XY network of six spins with a mode that reaches one spin

With Pauli matrices X, Y, Z, and no cut-off on the quanta, whose energy is the unit,
H = h + a†a + gV(a + a†), g = 2,
h = 0.25(Z₁ + Z₂ + Z₃ + Z₄ + Z₅ + Z₆) − 0.5(X₁X₂ + Y₁Y₂ + X₁X₃ + Y₁Y₃ + X₁X₅ + Y₁Y₅ + X₁X₆ + Y₁Y₆ + X₂X₃ + Y₂Y₃ + X₂X₄ + Y₂Y₄ + X₂X₅ + Y₂Y₅ + X₂X₆ + Y₂Y₆ + X₃X₄ + Y₃Y₄ + X₃X₅ + Y₃Y₅ + X₃X₆ + Y₃Y₆ + X₄X₅ + Y₄Y₅ + X₄X₆ + Y₄Y₆ + X₅X₆ + Y₅Y₆),
V = Z₂.
Enclose the lowest energy E.

Bounds are rounded outwards (lower ones down, upper ones up). Gaps come from the printed numbers.

h has the lowest level −8.424. With |A|² = A†A, dropping |a + gV|² leaves h − 4V² ≥ −12.425, where
V² = 1.
The bound ignores the commutators
C = [h, V] = i(X₁Y₂ − Y₁X₂ − X₂Y₃ + Y₂X₃ − X₂Y₄ + Y₂X₄ − X₂Y₅ + Y₂X₅ − X₂Y₆ + Y₂X₆),
D = [V, C] = 2(X₁X₂ + Y₁Y₂ + X₂X₃ + Y₂Y₃ + X₂X₄ + Y₂Y₄ + X₂X₅ + Y₂Y₅ + X₂X₆ + Y₂Y₆),
C†C = 10 − 2(Z₁Z₂ − X₁X₃ − Y₁Y₃ − X₁X₄ − Y₁Y₄ − X₁X₅ − Y₁Y₅ − X₁X₆ − Y₁Y₆ + Z₂Z₃ + Z₂Z₄ + Z₂Z₅ + Z₂Z₆ − X₃X₄ − Y₃Y₄ − X₃X₅ − Y₃Y₅ − X₃X₆ − Y₃Y₆ − X₄X₅ − Y₄Y₅ − X₄X₆ − Y₄Y₆ − X₅X₆ − Y₅Y₆).

Eigenstates have ⟨[H, Va]⟩ = ⟨(C − V)a − gV²⟩ = 0. Adding cg times this and its adjoint turns the square into |a + g(1 − c)V − gcC|², and leaves h − g²[(1 + c²)V² − c(1 − c)D + c²C†C]. Its lowest level, a lower bound on E for any c, is at least −11.545 at c = 0.02, −11.164 at 0.03, −10.520 at 0.05, −12.226 at 0.1 and −15.870 at 0.15 (near the best of eleven values tried, 20 ms in all). For c = 0.05 the operator is
h − 4.01V² + 0.19D − 0.01C†C = −4.11 + 0.25(Z₁ + Z₂ + Z₃ + Z₄ + Z₅ + Z₆) − 0.12(X₁X₂ + Y₁Y₂ + X₂X₃ + Y₂Y₃ + X₂X₄ + Y₂Y₄ + X₂X₅ + Y₂Y₅ + X₂X₆ + Y₂Y₆) + 0.02(Z₁Z₂ − X₁X₄ − Y₁Y₄ + Z₂Z₃ + Z₂Z₄ + Z₂Z₅ + Z₂Z₆) − 0.52(X₁X₃ + Y₁Y₃ + X₁X₅ + Y₁Y₅ + X₁X₆ + Y₁Y₆ + X₃X₄ + Y₃Y₄ + X₃X₅ + Y₃Y₅ + X₃X₆ + Y₃Y₆ + X₄X₅ + Y₄Y₅ + X₄X₆ + Y₄Y₆ + X₅X₆ + Y₅Y₆).

The adiabatic bound works with the coordinate q = (a + a†)/2 instead. The zero-point energy of an oscillator of frequency κ gives a†a ≥ (1 − κ²)q² − (1 − κ)/2, and what is left can be minimized at each q. The lowest level of h + 4qV is concave in q, so it lies above its chords, and its slope is at most 4 in size. At q = −2.4, −2, …, 2.4 it is at least −15.49, −13.976, −12.499, −11.09, −9.815, −8.826, −8.425, −8.826, −10.012, −11.395, −12.861, −14.371, −15.907. With κ = 0.05 the worst piece is −6.821 − 3.775q + 0.9975q² − 0.475, at q ≈ 1.892, so E ≥ −10.868. A finer and wider grid gives −10.865 at κ = 0.05, and a coherent state at q = 1.9 gives E ≤ −10.380.

Ritz gives −8.956 with 1 quantum, −9.276 with 2, −9.947 with 4, −10.366 with 8 and −10.4055476 with 16. From below, E ≥ x if every 64×64 pivot Fₙ = h + n − x − (n + 1)g²VFₙ₊₁⁻¹V is positive, where a completed square shows Fₙ ≥ n/2 for large n. With that and Ritz at 37 quanta, E is in [−10.4055522, −10.4055521] (0.2 s). Relative to the shift from h's level (≈ 1.98) the gaps are 102% (square), 5.8% (commutator) and 23% (adiabatic).

uncertified means | h | D | C†C
lowest level at c = 0 | −8.42 | 11.98 | 35.93
at c = 0.05 | −8.42 | 11.96 | 35.89
Ritz state, with ⟨a†a⟩ ≈ 3.5 | −6.82 | 3.77 | 31.88

As g varies, with the lower bounds on the left:
g | square | commutator (c) | adiabatic (κ) | E | coherent state
0.5 | −8.675 | −8.498 (0.1) | −8.475 (0.9) | [−8.462, −8.461] | −8.424
1 | −9.425 | −8.717 (0.1) | −8.650 (0.55) | [−8.591, −8.590] | −8.424
1.5 | −10.675 | −9.082 (0.1) | −9.376 (0.15) | [−8.978, −8.977] | −8.911
2 | −12.425 | −10.520 (0.05) | −10.865 (0.05) | [−10.406, −10.405] | −10.380
3 | −17.425 | −15.211 (0.03) | −15.642 (0.05) | [−15.151, −15.150] | −15.143
4 | −24.425 | −22.430 (0.02) | −22.555 (0) | [−22.057, −22.056] | −22.054